Lower bounds from spin-reflection positivity for a C₁₂H₁₂ hydrocarbon with one hexagon in the Pariser–Parr–Pople model

The molecule is C₁₂H₁₂, with the SMILES C=CC(=C)C1=CC(=C)C=CC1=C. Its 12 carbons, numbered in that order, have one π orbital each, and the 12 bonds are 1–2–3–4, 5–6–7–8, 9–10–11–12, 3–5, 5–11 and 7–9. The Hamiltonian is H = −Σ tᵢⱼhᵢⱼ + U Σ nᵢ↑nᵢ↓ + Σ Vᵢⱼ(nᵢ − 1)(nⱼ − 1), where hᵢⱼ = Σσ (c†ᵢσ cⱼσ + h.c.) hops along a bond. The hopping tᵢⱼ is 2.2 eV on 2–3, 3–5, 5–11, 6–7, 7–9 and 10–11, and 2.6 eV on the other bonds, with U = 11.26 eV. The geometry is idealized as flat, with bonds of 1.4 Å, regular rings, radial bonds from the rings and 120° angles in the chains; 1–2–3–5 and 2–3–5–11 are trans. The last sum has each pair of atoms once. At r Å apart, Vᵢⱼ is Ohno's form U/√(1 + (Ur/14.4)²) rounded to 0.01 eV, which at the shortest distances gives 7.59 eV at 1.40 Å, 5.25 eV at 2.425 Å and 4.68 eV at 2.80 Å.

E(M) is the lowest energy of this finite lattice model with 12 π electrons and Sᶻ = M, that is, with total spin at least M. We certify these energies and the spin gap.

Bounds are rounded outwards (lower ones down, upper ones up), unless marked ≈. Differences and percentages come from the printed numbers, and errors marked < are rounded up.

Atoms 1, 3, 6, 8, 9 and 11 form one sublattice, against six in the other, and we start from half the difference, M = 0. Exchange particles and holes for the down spins, with a sign on one sublattice. A state becomes a 924×924 matrix W, indexed by the occupations a of six up electrons and b of six down holes. H acts as L(W) = TW + WT + D∘W, where T is the spinless hopping, ∘ multiplies entries, and D(a, b) = ½Σᵢⱼ Vᵢⱼ(aᵢ − bᵢ)(aⱼ − bⱼ) with Vᵢᵢ = 11.26 eV. Moving one electron from atom 1 to 2 costs D = 11.26 − 7.59 = 3.67 eV. The matrix V has no eigenvalue below 1.63 eV, so the cross term −a·Vb is minus a Gram matrix.

Replacing a Hermitian W by |W| can't raise that term and changes no other, so some lowest state has W₀ ⪰ 0 (Lieb). If W ≻ 0 and L(W) ⪰ eW, then E(0) tr(W₀W) = tr(W₀L(W)) ≥ e tr(W₀W). This matrix form of Barta's bound needs only 924×924 factorizations for 853,776 amplitudes. The Hückel levels are ±5.4411, ±4.2101, ±3.4572, ±2.6000, ±1.6534 and ±0.9074 eV. W = 1 has L(W) = 2T, so the lowest six give e ≈ 2×(−18.2692) = −36.5384 eV. The best determinant found gives −24.37450 eV and a converged Lanczos vector −26.30645 eV. Errors below are measured from the latter, as shares of the correlation energy between the two, 1.93195 eV.

The matrix exp(−βT) is a projected spin-density-wave state, and multiplying its entries by exp(−gD), a Jastrow factor, keeps it positive (β and g are in 1/eV). With tr W² = 1 and δ = 10⁻⁷ added to the diagonal, the largest e and the Rayleigh quotient bracket E(0) (a dash is below −100):

β | g = 0 | g = 0.02 | g = 0.05 | g = 0.07 | g = 0.1
0.3 | [−36.2, −23.2] | [−28.8, −22.9] | [−28.2, −22.2] | [−28.5, −21.7] | [−29.1, −20.6]
0.5 | [–, −24.8] | [−74, −25.1] | [−29.6, −25.2] | [−27.21, −25.0] | [−28.0, −24.5]
0.7 | [–, −24.8] | [–, −25.39] | [−45, −25.85] | [−29.5, −25.92] | [−28.2, −25.74]
1.5 | [–, −24.1] | [–, −24.9] | [−75, −25.77] | [−58, −26.05] | [−45, −26.14]
3 | [–, −23.9] | [–, −24.8] | [–, −25.65] | [–, −25.95] | [–, −26.08]
10 | [–, −23.9] | [–, −24.8] | [–, −25.64] | [–, −25.95] | [–, −26.08]

The best lower bound here, at β = 0.5 and g = 0.07, errs by 47%, and the best upper bound, at β = 1.5 and g = 0.1, by 8.6%. The latter state's own lower bound is worse than that of W = 1. Lanczos vectors grown from W = 1 needn't be positive, so δ is tuned for their lower bounds.

steps | least eigenvalue of W | δ | E(0) ≥ | error | E(0) ≤ | error
4 | −0.04 | 0.1 | −31.35 | 261% | −20.152 | 319%
8 | −0.01 | 0.1 | −27.77 | 76% | −25.526 | 40%
12 | −0.006 | 0.1 | −29.54 | 167% | −26.267 | 2.0%
16 | −8×10⁻⁴ | 0.01 | −30.13 | 198% | −26.3048 | 0.085%
24 | −3×10⁻⁵ | 3×10⁻⁴ | −27.45 | 59% | −26.30644 | 0.00052%
32 | −2×10⁻⁶ | 10⁻⁵ | −26.401 | 4.9% | −26.30645 | <0.0006%

After 86 Lanczos steps, W's eigenvalues begin 0.897, 0.274, 0.164, 0.150 and 0.132, and 36 of the 924 are below 10⁻⁷. With δ = 10⁻⁹ it proves −26.30646 ≤ E(0) ≤ −26.30645 eV, in 13 s. Other sectors go the same way.

M | size of W | free electrons | E(M) ≥ | E(M) ≤ | E(M) − E(M − 1)
0 | 924 | −36.5384 | −26.3065 | −26.3064 | –
1 | 792 | −34.7236 | −24.8826 | −24.8825 | [1.4238, 1.4240]
2 | 495 | −31.4168 | −22.2439 | −22.2438 | [2.6386, 2.6388]
3 | 220 | −26.2168 | −18.4672 | −18.4671 | [3.7766, 3.7768]
4 | 66 | −19.3024 | −13.1753 | −13.1752 | [5.2918, 5.2920]
5 | 12 | −10.8822 | −7.2333 | −7.2332 | [5.9419, 5.9421]
6 | 1 | 0.0000 | 0.0000 | 0.0000 | [7.2332, 7.2333]

So the ground state is a singlet, and the lowest state of higher spin is 1.4238 to 1.4240 eV above it, against 1.8148 eV for free electrons.